Seven quantum particles joined as a network of 15 bonds: bounds from springs

Seven distinguishable particles of mass 1 move in the two-dimensional continuum at zero total momentum. They are bonded along 14, 15, 16, 17, 25, 26, 27, 35, 36, 37, 45, 46, 47, 57, 67, and H = Σpᵢ²/2mᵢ + Σ_bonds v(r), with ħ = 1. Bound the ground-state energy E for v = ln r and v = r.

Bounds are rounded outwards (lower ones down, upper ones up), and the constants in their formulas in the safe direction. Percentages come from the printed numbers.

If the kinetic energy is at least Σap², with each p conjugate to its bond, then E is at least the sum of the lowest levels e(a) of ap² + v. The naive split divides each particle's 1/2m equally among its bonds. Any springs kr²/2 on the bonds give a split that wastes nothing: if their ground state has ⟨r²⟩ = D on a bond, then a = kD²/2 and p = Σₗ⟨rₗ·r⟩pₗ/⟨r²⟩ (optimized Hall–Post). In the tables D, a and e are rounded down in turn, and sums count each bond of a row. For k = 1 the normal modes' z = ω² solve (z − 3)²(z − 5)²(z − 7)² = 0, and are 3, 3, 5, 5, 7, 7, so Σω = ΣD ≈ 13.23.
bonds | naive a | D | a
14 | 1/8 + 1/8 = 1/4 | 0.894427 | 0.399999
15, 16, 45, 46 | 1/8 + 1/10 = 9/40 | 0.875024 | 0.382833
17, 47 | 1/8 + 1/12 = 5/24 | 0.840399 | 0.353135
25, 26, 35, 36 | 1/6 + 1/10 = 4/15 | 0.940092 | 0.441886
27, 37 | 1/6 + 1/12 = 1/4 | 0.905468 | 0.409936
57, 67 | 1/10 + 1/12 = 11/60 | 0.790553 | 0.312487

For v = ln r, scaling gives e(a) ≥ 0.526508 + (ln a)/2. The best springs obey k ∝ 1/D, solved by iteration (0.06 s) and rounded.
bond | naive e | e at k = 1 | tuned k | D | a | e
14 | −0.1667 | 0.0683 | 0.87 | 0.94702 | 0.39012 | 0.0558
15 (×4) | −0.2194 | 0.0464 | 0.89 | 0.92701 | 0.38240 | 0.0458
17 (×2) | −0.2578 | 0.0060 | 0.94 | 0.87718 | 0.36163 | 0.0179
25 (×4) | −0.1344 | 0.1181 | 0.8 | 1.03055 | 0.42481 | 0.0984
27 (×2) | −0.1667 | 0.0806 | 0.84 | 0.98144 | 0.40455 | 0.0740
57 (×2) | −0.3218 | −0.0551 | 1 | 0.82732 | 0.34222 | −0.0097
Summing over bonds gives E ≥ −3.0745 (naive), 0.7893 (k = 1) and 0.7970 (tuned k). Parabolas α + 1.47 kr²/2 that touch v lie above it, so envelope theory gives Σα + Σω ≤ −9.4042 + 12.3745 × √1.47, and E ≤ 5.5991. A Gaussian with variances sD has ⟨H⟩ ≤ 3.0937/s + 7.5 ln s + 0.41158, so E ≤ 1.2701 at s = 0.412. Write it as exp(−ρ²/4s). Any function of this hyperradius ρ sees at most −1.0313∇² + 15 ln ρ − 17.582 in 12 dimensions, the operator that reproduces those terms, so E ≤ 1.1696.
Thus 0.7970 ≤ E ≤ 1.1696. Relative to ⟨T⟩ = 7.5, the three splits fall short by 57%, 5.1% and 5.0%, and the envelope misses by 59%. Tuning the springs closes 2% of the gap left at k = 1.

For v = r, scaling gives e(a) ≥ 1.73721 a^(1/3). The best springs obey k ∝ 1/√D, solved by iteration (0.06 s) and rounded.
bond | naive e | e at k = 1 | tuned k | D | a | e
14 | 1.094 | 1.27998 | 0.94 | 0.917662 | 0.395788 | 1.27547
15 (×4) | 1.056 | 1.26140 | 0.95 | 0.897657 | 0.382749 | 1.26131
17 (×2) | 1.029 | 1.22790 | 0.97 | 0.856959 | 0.356173 | 1.23141
25 (×4) | 1.118 | 1.32319 | 0.91 | 0.977477 | 0.434734 | 1.31601
27 (×2) | 1.094 | 1.29049 | 0.93 | 0.936706 | 0.407999 | 1.28846
57 (×2) | 0.986 | 1.17886 | 1 | 0.806510 | 0.325229 | 1.19467
Summing over bonds gives E ≥ 16.008 (naive), 19.01284 (k = 1) and 19.01383 (tuned k). Parabolas α + 1.15 kr²/2 that touch v lie above it, so envelope theory gives Σα + Σω ≤ 6.906 + 12.850 × √1.15, and E ≤ 20.687. A Gaussian with variances sD has ⟨H⟩ ≤ 3.2124/s + 17.905 √s, so E ≤ 19.086 at s = 0.505. Functions of its hyperradius see at most −1.0708∇² + 5.2775 ρ in 12 dimensions, so E ≤ 19.068.
Thus 19.01383 ≤ E ≤ 19.068. Relative to the best upper bound, the three splits fall short by 16%, 0.29% and 0.28%, and the envelope misses by 8.5%. Tuning the springs closes 2% of the gap left at k = 1.